Sharing out the kinetic energy in H₁₂¹¹⁺ as a dodecagon

Nuclei 1–12, each of charge 1, are fixed in order around a regular dodecagon of side 0.5 about the origin of the xy plane, with 1 on the x axis. An electron in ℝ³, at distances r₁, …, r₁₂ from them, has H = −½Δ − 1/r₁ − … − 1/r₁₂ in atomic units. How well do fragments of fewer than 12 nuclei bound its ground energy E from below?

Bounds are rounded outwards (lower ones down, upper ones up), and distances before "or more" down. Gaps, and the percentages of them closed, come from the printed bounds.

The point group D₁₂h makes all 12 sites equivalent. The distances are
site | to 1–12
1 | 0.5 (×2), 0.966 (×2), 1.37 (×2), 1.67 (×2), 1.87 (×2), 1.93

If H is an average of Hamiltonians with charges on fewer sites, E is at least the average of their ground energies, since H's ground state is a trial state for each of these fragments. If each fragment's weight is shared among its images under D₁₂h, it's enough to match the total charge 12 on {1–12}. Single atoms do best with charge 12 each, which gives E ≥ −72. For more sites, a search with linear programs picks weights, and charges in steps of 0.5. Beyond pairs it skips some sets of sites, favouring the most spread out. Pairs are certified in spheroidal coordinates, larger fragments by Birman–Schwinger.

With nearest-neighbour pairs:
−½Δ − 6/r₁ − 6/r₂ (sites 0.5 apart) ≥ −32.80, weight 1
Its images average to H, so E ≥ −32.80.

With all pairs:
−½Δ − 6/r₁ − 6/r₇ (sites 1.93 apart) ≥ −21.12, weight 1
Its images average to H, so E ≥ −21.12.

With triples:
−½Δ − 4/r₁ − 4/r₅ − 4/r₉ (sites 1.67, 1.67, 1.67 apart) ≥ −13.11, weight 1
Its images average to H, so E ≥ −13.11.

With quadruples:
−½Δ − 3/r₁ − 3/r₄ − 3/r₇ − 3/r₁₀ (sites 1.37, 1.93, 1.37, 1.37, 1.93, 1.37 apart) ≥ −11.42, weight 1
Its images average to H, so E ≥ −11.42.

With quintuples:
−½Δ − 2.5/r₁ − 2/r₃ − 2.5/r₅ − 2.5/r₈ − 2.5/r₁₀ (sites 0.965 or more apart) ≥ −11.17, weight 1
Its images average to H, so E ≥ −11.17.

With sextuples:
−½Δ − 2/r₁ − 2/r₃ − 2/r₅ − 2/r₇ − 2/r₉ − 2/r₁₁ (sites 0.965 or more apart) ≥ −10.92, weight 1
Its images average to H, so E ≥ −10.92.

All 12 nuclei together, with 20 Sturmian shells each, give −10.8178 ≤ E ≤ −10.8160 in 3.4 s. Gaps are measured from −10.8160.
fragments | site sets tried | lower | gap/(−E) | previous gap closed | added time
atoms | 1 | −72 | 566% | – | –
nearest-neighbour pairs | 1 | −32.80 | 203% | 64% | 90 ms
all pairs | 6 | −21.12 | 95% | 53% | 0.5 s
triples | 4 | −13.11 | 21% | 78% | 4.0 s
quadruples | 4 | −11.42 | 5.6% | 74% | 10 s
quintuples | 4 | −11.17 | 3.3% | 41% | 11 s
sextuples | 4 | −10.92 | 0.96% | 71% | 22 s

By weight, the chosen pairs are 1.93 apart, against 1.33 over all 66 pairs. Searching again without one pair and its equivalents takes −21.12 to −21.23 for {1,7}. The pair bound lets each fragment choose its own state, with these uncertified moments:
state | ⟨−½Δ⟩ | ⟨1/r⟩ at 1–12
{1,7}, charges 6, 6 | 18.0 | 3.26
all 12 | 1.9 | 1.06
On average they pay 18.0 of kinetic energy for 39.1 of attraction, where the real state pays 1.9 for 12.7.

The nuclei repel by at least 61.91, so the −32.80 from nearest-neighbour pairs, unlike the atoms' bound, puts this geometry above −0.5, the energy of hydrogen and 11 distant bare nuclei.